The anatomy of a DQG certificate for quintet OsH₂ with Os–H at 2.9 Å, (10e, 8o)

The model geometry, chosen for the quintet, is C2v, with these bond lengths in Å: each Os–H 1.69. Angle: H1–Os–H2 142°. From there Os–H1 and Os–H2 are set to 2.9 Å, the pieces moving rigidly. H is the Coulomb Hamiltonian of 10 electrons in the 8 natural orbitals of a ⁵A₁ CASSCF/def2-SVP (core potential on Os) solution, with 4 inner orbitals (2 a₁, 1 b₁, 1 b₂) kept full. This finite model is defined by its integrals in double precision, and its lower bounds say nothing about the continuum.

Orbitals (C2v labels; main atomic weights):
1 (a₁): on Os; Os 6s 61%, Os 5d 33%
2 (a₁): on Os; Os 5d 66%, Os 6s 26%
3 (b₂): σ(Os–H); H 1s 83%, Os 5d 16%
4 (b₂): σ*(Os–H); Os 5d 83%, H 1s 16%
5 (a₁), 6 (b₁), 7 (a₂): Os 5d
8 (a₁): σ*(Os–H); H 1s 85%, Os 6s 11%

The determinant Φ with occupations |22211110⟩ and unpaired spins up lies at −90.6428 hartree. E is H's lowest quintet eigenvalue, in millihartree (mEh) from there, and −E will be called the correlation energy. Which spin and symmetry blocks of the D, Q and G conditions carry the lower bound, and which squares hold its slack?

Energy bounds are rounded outwards (lower ones down, upper ones up). The gaps and percentages that follow come from the printed numbers, except the channels' shares in Φ and Ψ, which are rounded to add up to 100%.

⟨H⟩ is linear in the one- and two-electron density matrices (the moments), so its minimum under conditions that every state obeys is a lower bound, here certified in interval arithmetic. The minimizing moments are called the optimum. With annihilators a, occupations n = a†a and their total N, ⟨B†B⟩ ≥ 0 for any linear combination B of monomials aa (D), a†a† (Q) or a†a (G). For aaa (T1) or a†aa (T2), the three-electron terms cancel in ⟨B†B + BB†⟩ ≥ 0. T2′ is ⟨B†B + CC†⟩ ≥ 0, where C is of type a†aa and B adds single annihilators to it. The moments are averaged over the quintet (Φ's and Ψ's below, too), and obey the sum rules ⟨S²⟩ = 6 and ⟨X(N − 10)⟩ = 0 for X = 1 or a†a. So the 10 electrons form 12 singlet and 33 triplet pairs, and the 6 holes 3 and 12. The singlet operators are P(p,q) = (a_p↑a_q↓ + a_q↑a_p↓)/√2, P(p,p) = a_p↑a_p↓ and C(p,q) = (a†_p↑a_q↑ + a†_p↓a_q↓)/√2, and the triplets are represented by R(p,q) = a_p↑a_q↑ and M(p,q) = a†_p↑a_q↓. Each condition thus splits into a singlet and a triplet channel, which are matrices with a row for each operator.

Full CI (105 ⁵A₁ functions) gives a state Ψ with the leading weights |22211110⟩ 0.591, |22011112⟩ 0.265, |22101112⟩ 0.057, |21121111⟩ 0.034, |22121110⟩ 0.031, |21211111⟩ 0.0066 and occupations 1.998, 1.957, 1.331, 1.009, 1.004, 1.000, 1.000, 0.701. With such a weight, Φ may lie well above the Hartree–Fock determinant, which would make relative gaps look smaller. Another quintet lies only about 6.4 mEh higher, so an optimum may resemble a mixture of states more than Ψ. Ψ proves E ≤ −179.45 and is numerically exact, so a lower bound's gap to that is its own slack. DQG gives E ≥ −209.9 in 0.3 s, a gap of 30.45 mEh, or 17% of the correlation energy.

The multipliers found write H − L = Σ w B†B, with L the bound and w ≥ 0 in mEh, up to the sum rules and the spin average. So in Φ the squares add up to −L = 209.9 mEh. These are the largest, with the leading terms of each normalized B (all such details are uncertified).
block | terms of B that annihilate Φ | its other terms | w | ⟨B†B⟩ in Φ | product
Q singlet A₁ | 0.61 P†(3,3) − 0.36 P†(2,8) + 0.34 P†(3,4) + … | 0.52 P†(8,8) + 0.11 P†(5,8) | 327 | 0.27 | 88.3
G singlet B₂ | 0.69 C(3,8) + 0.32 C(4,8) − 0.25 C(2,3) + … | 0.49 C(8,3) + 0.25 C(8,4) + 0.09 C(5,3) + … | 156 | 0.28 | 43.7
D singlet A₁ | 0.79 P(8,8) + 0.17 P(4,4) + … | 0.46 P(3,3) + 0.33 P(3,4) + 0.11 P(2,2) + … | 70.6 | 0.28 | 19.8
Q singlet B₂ | 0.79 P†(3,8) − 0.37 P†(2,3) − 0.28 P†(1,3) + … | 0.31 P†(4,8) | 315 | 0.049 | 15.4
That is 80% of the sum.

In Ψ they add up to the gap, and the bound would be exact if every B annihilated Ψ. These are the largest there.
block | terms of B that annihilate Φ | its other terms | w | ⟨B†B⟩ in Ψ | product
G singlet A₁ | 0.44 C(2,5) − 0.32 C(1,5) + 0.19 C(1,8) + … | 0.50 C(6,6) + 0.35 C(5,2) − 0.30 C(4,4) − 0.21 C(7,7) − 0.19 C(5,1) + … | 56.1 | 0.090 | 5.05
G singlet B₂ | 0.46 C(6,7) + 0.44 C(7,6) + 0.40 C(2,4) + … | 0.32 C(4,2) − 0.16 C(4,1) − 0.09 C(5,3) − 0.06 C(8,3) − 0.05 C(8,4) | 54.2 | 0.092 | 4.99
G singlet A₁ | −0.29 C(1,2) + 0.23 C(3,4) − 0.18 C(2,1) + … | 0.51 C(7,7) − 0.50 C(5,5) − 0.35 C(4,4) + 0.29 C(2,2) + 0.18 C(1,1) + … | 51.4 | 0.095 | 4.88
G singlet B₁ | 0.48 C(7,4) + 0.39 C(4,7) + 0.38 C(1,6) + … | −0.31 C(6,2) + 0.18 C(6,1) − 0.12 C(7,3) + … | 51.6 | 0.067 | 3.46
That is 60% of the sum.

Each channel's share of those two sums, over all its squares before rounding, and the bound without it:
channel | rows | in Φ | in Ψ | E ≥ without it | factor on the gap
D singlet | 36 | 10% | 5% | −210.6 | ×1.02
D triplet | 28 | < 1% | < 1% | −209.9 | ×1.00
Q singlet | 36 | 52% | 5% | −294.6 | ×3.78
Q triplet | 28 | < 1% | 2% | −210.6 | ×1.02
G singlet | 64 | 36% | 79% | −642 | ×15.2
G triplet | 64 | 2% | 9% | −213.2 | ×1.11

Without the G singlet, the optimum violates G, for example on orbitals 1 [on Os] and 4 [σ*(Os–H)]. Take B₁ = a†₁↑a₄↑ and B₂ = a†₁↓a₄↓.
rounded mean of | Ψ | optimum
B₁†B₁ = (1−n₁↑)n₄↑ = n₄↑ − n₁↑n₄↑ | 0.001 | −0.027
B₂†B₂ = (1−n₁↓)n₄↓ = n₄↓ − n₁↓n₄↓ | 0.001 | −0.027
B₁†B₂ = a†₄↑a₁↑a†₁↓a₄↓ = −a†₁↓a†₄↑a₄↓a₁↑ | 0.000 | −0.136
The last column's −0.027 for B₁ is already impossible, and the cross term makes it worse. For B = B₁ + B₂, ⟨B†B⟩ = −0.027 − 0.027 − 2×0.136 = −0.326, against 0.002 in Ψ.

Without the Q singlet, the optimum violates Q, for example on orbital 6 [Os 5d]. For B = a†₆↑a†₆↓, B†B = (1−n₆↑)(1−n₆↓) = 1 − n₆↑ − n₆↓ + n₆↑n₆↓ has the rounded mean 0.000 in Ψ, but −0.099 in that optimum.

Without the G triplet, the optimum violates G, for example on orbitals 2 [on Os] and 8 [σ*(Os–H)]. Take B₁ = a†₈↑a₂↓ and B₂ = a†₈↑a₈↓.
rounded mean of | Ψ | optimum
B₁†B₁ = n₂↓(1−n₈↑) = n₂↓ − n₂↓n₈↑ | 0.635 | 0.535
B₂†B₂ = (1−n₈↑)n₈↓ = n₈↓ − n₈↑n₈↓ | 0.027 | 0.020
B₁†B₂ = (1 − n₈↑)a†₂↓a₈↓ | −0.002 | −0.211
In the last column the cross term's size exceeds the Cauchy–Schwarz limit √(0.535×0.020) = 0.103. For B = B₁ + 2B₂, ⟨B†B⟩ = 0.535 + 4×0.020 − 4×0.211 = −0.229, against 0.735 in Ψ.

Dropping a single symmetry block of G gives these lower bounds, and factors on the gap.
symmetry | rows | singlet | triplet
A₁ | 22 | −630 (×14.8) | −212.9 (×1.10)
A₂ | 12 | −233.8 (×1.78) | −209.9 (×1.00)
B₁ | 12 | −228.2 (×1.60) | −209.9 (×1.00)
B₂ | 18 | −242.7 (×2.08) | −210.3 (×1.01)

Adding three-index channels to DQG, one at a time:
added | rows | E ≥ | gap closed | seconds
T1 doublet | 168 | −203.5 | 21% | 0.6
T1 quartet | 56 | −209.8 | 0.3% | 0.4
T2′ doublet | 520 | −192.01 | 59% | 2.4
T2′ quartet | 224 | −208.6 | 4.3% | 0.7
all four | 968 | −190.89 | 62% | 3.2